Casimir bounds for Fe₈ as an 8-site fragment of the face-centred cubic lattice

All 8 sites are Fe³⁺ (s = 5/2). H = Σ J Sᵢ·Sⱼ over 14 bonds (model values, cm⁻¹):
J = 20 on 1–3, 1–5, 1–6, 2–4, 2–5, 3–5, 3–7, 4–5, 5–6, 5–7, 5–8, 6–7, 6–8, 7–8
Bound E₀, the lowest of its 1,679,616 energies, by splitting H into solvable pieces.

Bounds are rounded outwards (lower ones down, upper ones up). Gaps, the slack and its shares come from the printed numbers.

If H is a sum of pieces, E₀ is at least the sum of their lowest eigenvalues. S(A) sums the spins on the sites A, so S(A)² = Σ s(s+1) + 2Σ Sᵢ·Sⱼ. Two such spins of sizes a and b, coupled to c (written a ⊗ b → c), have S(A)·S(B) = [c(c+1) − a(a+1) − b(b+1)]/2. Images are under the 4 symmetries generated by (1 3)(6 7) and (2 4).

Minimizing each bond, E₀ ≥ −14×20×(5/2)×(5/2 + 1) = −2450. That would need S₅·S(1,2,3,4,6,7,8) = −7×8.75 = −61.25, below its minimum −46.25.

A star is a site with some of its neighbours. A linear program shares the couplings among stars:
  10 S₅·S(1,2,3,4,6,7,8) ≥ −10×(5/2)×(35/2 + 1) = −462.5
  10 S₆·S(1,5,7,8) ≥ −10×(5/2)×(10 + 1) = −275; likewise S₇·S(3,5,6,8)
  10 S₁·S(3,5,6) ≥ −10×(5/2)×(15/2 + 1) = −212.5; likewise S₃·S(1,5,7)
  10 S₈·S(5,6,7) ≥ −10×(5/2)×(15/2 + 1) = −212.5
  10 S₂·S(4,5) ≥ −10×(5/2)×(5 + 1) = −150; likewise S₄·S(2,5)
Pairs in several pieces get their full J: 2×10 = 20 on 1–3, 1–5, 1–6, 2–4, 2–5, 5–6, 5–8, 6–7, 6–8 (and pairs equivalent by symmetry). So E₀ ≥ −462.5 − 2×275 − 2×212.5 − 212.5 − 2×150 = −1950. No weights do better: ⟨Sᵢ·Sⱼ⟩ = −7.5 on 1–3, 1–5, 3–5, 6–7, 6–8, 7–8; −6.25 on 1–6, 2–5, 3–7, 4–5, 5–6, 5–7, 5–8; −8.75 on 2–4 obeys all such inequalities at this energy. But it makes S(5,6,7,8)² = 35 + 2×(−3×6.25 − 3×7.5) = −47.5, below its minimum 0.

Adding triangles and tetrahedra:
  10 S(5,6,7,8)² ≥ 0
  10 S(1,3,5)² ≥ 10×(1/2)×(3/2) = 7.5
  10 S(2,4,5)² ≥ 10×(1/2)×(3/2) = 7.5
  20 S₁·S₆ ≥ −20×(5/2)×(5/2 + 1) = −175; likewise S₃·S₇
Subtract the squares' s(s+1) terms, 100×8.75 = 875. So E₀ ≥ 7.5 + 7.5 − 2×175 − 875 = −1210. Bicliques such as S(1,7)·S(3,5,6) gain nothing.

S(A)², S(B)² and S(A)·S(B) commute, so mixed pieces are solvable too, bonded or not:
  20 S₅·S(1,2,3,4,6,7,8) + 4.55 S(1,2,3,4,6,7,8)² is least at 5/2 ⊗ 9/2 → 2: 20×(−13.75) + 4.55×24.75 = −162.3875
  −5 S(2,4)·S(1,3,6,7,8) + 2.9 S(2,4)² + 1.6 S(1,3,6,7,8)² is least at 0 ⊗ 1/2 → 1/2: −5×0 + 2.9×0 + 1.6×0.75 = 1.2
  −4.1 S(2,4)·S(1,3,6,7) + 0.6 S(2,4)² + 3.85 S(1,3,6,7)² is least at 0 ⊗ 0 → 0: −4.1×0 + 0.6×0 + 3.85×0 = 0
  −12.3 S₁·S(7,8) + 3.85 S(7,8)² is least at 5/2 ⊗ 3 → 11/2: −12.3×7.5 + 3.85×12 = −46.05 [2 images]
  −4.1 S₈·S(2,4) + 1.95 S(2,4)² is least at 5/2 ⊗ 2 → 9/2: −4.1×5 + 1.95×6 = −8.8
  −7.7 S₁·S₇ ≥ −7.7×(5/2)×(5/2) = −48.125; likewise S₃·S₆
Pairs in several pieces get their full J: 9.1 − 4.1 − 5 = 0 on 1–2, 2–6, 2–8; 9.1 + 7.7 + 3.2 = 20 on 1–3, 1–6, 6–7, 6–8; 9.1 + 7.7 + 3.2 − 7.7 − 12.3 = 0 on 1–7; 9.1 + 3.2 − 12.3 = 0 on 1–8; 9.1 + 5.8 + 3.9 + 1.2 = 20 on 2–4 (and pairs equivalent by symmetry). Subtract the squares' s(s+1) terms, 81.55×8.75 = 713.5625. So E₀ ≥ −162.3875 + 1.2 − 2×46.05 − 8.8 − 2×48.125 − 713.5625 = −1071.9.

Any state's mean energy bounds E₀ from above. A collinear state with 3, 5, 6 down frustrates 2–4, 3–5, 5–6, 7–8 and gives −10×125 + 4×125 = −750. In a coupled state Sᵢ acts as gᵢS(A) (projection theorem), with g = 1 at first. Joining A to B adds the energy K times the product S(A)·S(B), where K = Σ J gᵢgⱼ over the bonds between them:
  Align S(3,6) to 5: g = 1/2.
  S(3,6) with S₇, 5 ⊗ 5/2 → 5/2: product (8.75 − 30 − 8.75)/2 = −15, K = 2×20×(1/2) = 20, energy −300; g scales by (30 − 15)/8.75 = 12/7 and −5/7.
  S₂ with S₄, 5/2 ⊗ 5/2 → 2: product (6 − 8.75 − 8.75)/2 = −5.75, K = 20, energy −115; g scales by 1/2 and 1/2.
  S(2,4) with S₈, 2 ⊗ 5/2 → 9/2: product (24.75 − 6 − 8.75)/2 = 5, K = 0, energy 0; g scales by (6 + 5)/24.75 = 4/9 and 5/9.
  S₁ with S(3,6,7), 5/2 ⊗ 5/2 → 1: product (2 − 8.75 − 8.75)/2 = −7.75, K = 2×20×(6/7) = 240/7, energy −1860/7; g scales by 1/2 and 1/2.
  S(1,3,6,7) with S(2,4,8), 1 ⊗ 9/2 → 11/2: product (35.75 − 2 − 24.75)/2 = 4.5, K = 20×(3/7)×(5/9) + 20×(−5/14)×(5/9) = 50/63, energy 25/7; g scales by (2 + 4.5)/35.75 = 2/11 and 9/11.
  S(1,2,3,4,6,7,8) with S₅, 11/2 ⊗ 5/2 → 3: product (12 − 35.75 − 8.75)/2 = −16.25, K = 20×(1/11) + 2×20×(2/11) + 2×20×(6/77) + 20×(−5/77) + 20×(5/11) = 20, energy −325.
So E₀ ≤ −300 − 115 − 1860/7 + 25/7 − 325 = −7015/7, with S = 3.

method | certified E₀ | relative gap to −1027.5
14 bonds | ≥ −2450.0 | 138%
+ 156 stars | ≥ −1950.0 | 90%
+ 9 triangles and tetrahedra | ≥ −1210.0 | 18%
+ 14 bicliques | ≥ −1210.0 | 18%
8 pieces as above | ≥ −1071.9 | 4.3%
best mixed pieces found (0.2 s) | ≥ −1071.7 | 4.3%
SDP, ⟨O†O⟩ ≥ 0 for O linear in the spins (14 moments, <0.1 s) | ≥ −1202.5 | 17%
SDP, O quadratic (168 moments, 0.1 s) | ≥ −1037.1 | 0.93%
collinear | ≤ −750.0 | 27%
coupled | ≤ −1002.1 | 2.5%
matrix-product state (80 multiplets kept, S = 3, 3 s) | ≤ −1027.5 | 0

Uncertified ⟨Sᵢ·Sⱼ⟩, averaged over images, in the matrix-product state (coupled state in brackets): −5.54 (−6.64) on 1–3, −2.40 (−1.37) on 1–5, −7.24 (−7.07) on 1–6, −5.75 (−5.75) on 2–4, −2.95 (−2.95) on 2–5, 0.80 (−0.11) on 5–6, −7.13 (−7.39) on 5–8, −6.99 (−7.50) on 6–7, −1.18 (0.09) on 6–8. The last split's slack, −1027.5 + 1071.9 = 44.4, divides among its pieces by how far their means in that state (from unrounded correlations) exceed their minima:
piece | mean | minimum | share with images
−12.3 S₁·S(7,8) + 3.85 S(7,8)² | −36.3 | −46.05 | 44%
−7.7 S₁·S₇ | −42.0 | −48.125 | 28%
−5 S(2,4)·S(1,3,6,7,8) + 2.9 S(2,4)² + 1.6 S(1,3,6,7,8)² | 7.6 | 1.2 | 14%
−4.1 S(2,4)·S(1,3,6,7) + 0.6 S(2,4)² + 3.85 S(1,3,6,7)² | 5.4 | 0 | 12%
−4.1 S₈·S(2,4) + 1.95 S(2,4)² | −8.08 | −8.8 | 2%
20 S₅·S(1,2,3,4,6,7,8) + 4.55 S(1,2,3,4,6,7,8)² | −162.34 | −162.3875 | <0.5%